Three quarks of masses 5, 8 and 8 with a Coulomb strength of 0.6

In the 3D continuum (ħ = 1), with no exchange symmetry imposed, H = p₁²/10 + p₂²/16 + p₃²/16 + Σ (rᵢⱼ − 0.6/rᵢⱼ). Bound the lowest energy E at zero total momentum.

Final and intermediate bounds are rounded outwards (lower ones down, upper ones up), with their coefficients rounded in the safe direction. Gaps come from the printed numbers.

1. Sharing the kinetic energy. Each of these momenta is conjugate to its pair's separation, and is squared using p₁ + p₂ + p₃ = 0:
k₁₂ = 0.6p₁ − 0.4p₂, k₁₂² = 0.6p₁² + 0.4p₂² − 0.24p₃²
k₁₃ = 0.6p₁ − 0.4p₃, k₁₃² = 0.6p₁² − 0.24p₂² + 0.4p₃²
k₂₃ = p₂/2 − p₃/2, k₂₃² = −p₁²/4 + p₂²/2 + p₃²/2
The kinetic energy is at least 0.102k₁₂² + 0.102k₁₃² + 0.0923k₂₃², term by term:
p₁²: 0.6·0.102 + 0.6·0.102 − (1/4)·0.0923 ≤ 0.1
p₂²: 0.4·0.102 − 0.24·0.102 + (1/2)·0.0923 ≤ 1/16
p₃²: −0.24·0.102 + 0.4·0.102 + (1/2)·0.0923 ≤ 1/16

2. The pairs. H is at least the sum of three pair Hamiltonians, each its ak² plus its potential. If φu > 0 and Q = r(h − ε)(φu)/φ ≥ 0, then h ≥ ε, by Barta's inequality. The polynomial u is the series solution of Q = 0, cut off and rounded down.
As 0.102 ≥ 1/9.81, pairs 12 and 13 are each at least h/9.81, with h = −∇² − 5.886/r + 9.81r.
ε = −4.41, φ = exp(−5.1r): Q = −ru″ − (2 − 10.2r)u′ + (4.314 − 21.6r + 9.81r²)u.
Then u = 1 + 2.15r + 1.60r² gives Q ≥ 0.014 + 0.0051r + 2.912r² − 13.47r³ + 15.69r⁴ ≥ 0, as 13.47² ≤ 4·2.912·15.69.
As 0.0923 ≥ 1/10.9, pair 23 is at least h/10.9, with h = −∇² − 6.54/r + 10.9r.
ε = −6.37, φ = exp(−5.4r): Q = −ru″ − (2 − 10.8r)u′ + (4.26 − 22.79r + 10.9r²)u.
Then u = 1 + 2.13r + 1.54r² gives Q ≥ 0.0478r + 2.181r² − 11.88r³ + 16.78r⁴ ≥ 0, as 11.88² ≤ 4·2.181·16.78.
So E ≥ −4.41/9.81 − 4.41/9.81 − 6.37/10.9 = −1617/1090 ≥ −1.484.

3. A Gaussian. Take ψ = exp(−(2r₁₂² + 2r₁₃² + 3r₂₃²)/2), and read its coefficients as conductances, with Laplacian
L = [4, −2, −2; −2, 5, −3; −2, −3, 5].
With node 3 grounded, its inverse is [5, 2; 2, 4]/16.
The resistances Rᵢⱼ are 5 (12), 5 (13) and 4 (23), over 16. Each component of rᵢⱼ has the variance Rᵢⱼ/2, so ⟨r⟩ = 2√(R/π) and ⟨1/r⟩ = 2/√(πR), while ⟨pᵢ²⟩ = 3Lᵢᵢ/2. The kinetic energy is (3/4)(4/5 + 5/8 + 5/8) = 1.5375, Σ⟨1/r⟩ = 2√(16/π)·(1/√5 + 1/√5 + 1/√4) ≥ 6.2937, and Σ⟨r⟩ = 2(√5 + √5 + √4)/√(16π) ≤ 1.8258.

4. The upper bound. Stretching that state by t gives ⟨H⟩ ≤ 1.5375/t² + 1.8258t − 3.7762/t. At t = 0.67, E ≤ −0.987.

Result: −1.484 ≤ E ≤ −0.987. The gap is 14.5% of the trial state's kinetic energy, 1.5375/0.67² ≈ 3.43. Exact pair levels, which guided each ε, would give −1.433, and a basis of Gaussians gives −1.280 (both uncertified).

Second case. With no exchange symmetry imposed, H = p₁²/10 + p₂²/16 + p₃²/16 + Σ (rᵢⱼ − 1/rᵢⱼ).

1. Sharing the kinetic energy. As in the last case.

2. The pairs.
As 0.102 ≥ 1/9.81, pairs 12 and 13 are each at least h/9.81, with h = −∇² − 9.81/r + 9.81r.
ε = −21.39, φ = exp(−6r): Q = −ru″ − (2 − 12r)u′ + (2.19 − 14.61r + 9.81r²)u.
Then u = 1 + 1.095r gives Q ≥ 0.92805r − 6.1880r² + 10.741r³ ≥ 0, as 6.1880² ≤ 4·0.92805·10.741.
As 0.0923 ≥ 1/10.9, pair 23 is at least h/10.9, with h = −∇² − 10.9/r + 10.9r.
ε = −27.03, φ = exp(−6.5r): Q = −ru″ − (2 − 13r)u′ + (2.1 − 15.22r + 10.9r²)u.
Then u = 1 + 1.05r gives Q ≥ 0.635r − 5.081r² + 11.44r³ ≥ 0, as 5.081² ≤ 4·0.635·11.44.
So E ≥ −21.39/9.81 − 21.39/9.81 − 27.03/10.9 ≥ −6.841.

3. A Gaussian. As in the last case.

4. The upper bound. Stretching that state by t gives ⟨H⟩ ≤ 1.5375/t² + 1.8258t − 6.2937/t. At t = 0.46, E ≤ −5.576.

Result: −6.841 ≤ E ≤ −5.576. The gap is 17.4% of the trial state's kinetic energy, 1.5375/0.46² ≈ 7.27. Exact pair levels would give −6.773, and a basis of Gaussians gives −6.364 (both uncertified).